A Coulomb centre in an anisotropic trap

A particle in three dimensions has H = p₁² + p₂² + p₃² − 1/r + 4x² + 4y² + z², with ħ = 1 and momenta p₁, p₂, p₃ along x, y, z. Enclose its lowest energy E₀.

Bounds are rounded outwards (lower ones down, upper ones up). Gaps and percentages come from the rounded numbers as printed.

Split the coefficient of pᵢ² as sᵢ² + tᵢ². Expanding Σ‖(sᵢ∂ᵢ + κxᵢ/r)ψ‖² ≥ 0 gives Σsᵢ²pᵢ² ≥ (κ/r)Σsᵢ(1 − xᵢ²/r²) − κ², and the last sum is at least that of the two smallest sᵢ, so κ can be set to cancel the Coulomb term. The rest of each kinetic term goes to the trap, as t²p² + w²x² ≥ tw.

All of the kinetic energy: s = (1, 1, 1) needs κ = 1/(1 + 1) = 1/2, so E₀ ≥ −1/4 = −0.25.

One share for all axes: s = (3/5, 3/5, 3/5) leaves t = (4/5, 4/5, 4/5), and needs κ = 1/(3/5 + 3/5) = 5/6, so E₀ ≥ −25/36 + 8/5 + 8/5 + 4/5 = 119/36 > 3.30.

A radial state sees the averages over the axes, (−∇² + V) with V = 3r² − 1/r; call the bracket's lowest level ε. The state ψ = e^(−a²r²/2) has ⟨rⁿ⁺²⟩/⟨rⁿ⟩ = (n + 3)/(2a²) and ⟨r⟩ = 2/(√π·a), and kinetic energy 3a²/2. So ⟨−∇² + V⟩ = 3a²/2 + 9/(2a²) − 2a/√π, which has a minimum near a = 1.42, and a = 7/5 gives ε ≤ 147/50 + 225/98 − 14/(5√π) < 3.66. Hence E₀ ≤ ε ≤ 6414/1225 − 14/(5√π) < 3.66.

So 3.30 ≤ E₀ ≤ 3.66, a gap of 12% of the kinetic energy (2.95). Numerically (uncertified) E₀ ≈ 3.499. On the same scale the lower bounds −0.25 and 3.30 miss it by 127% and 6.7%, and the upper by 5.5%.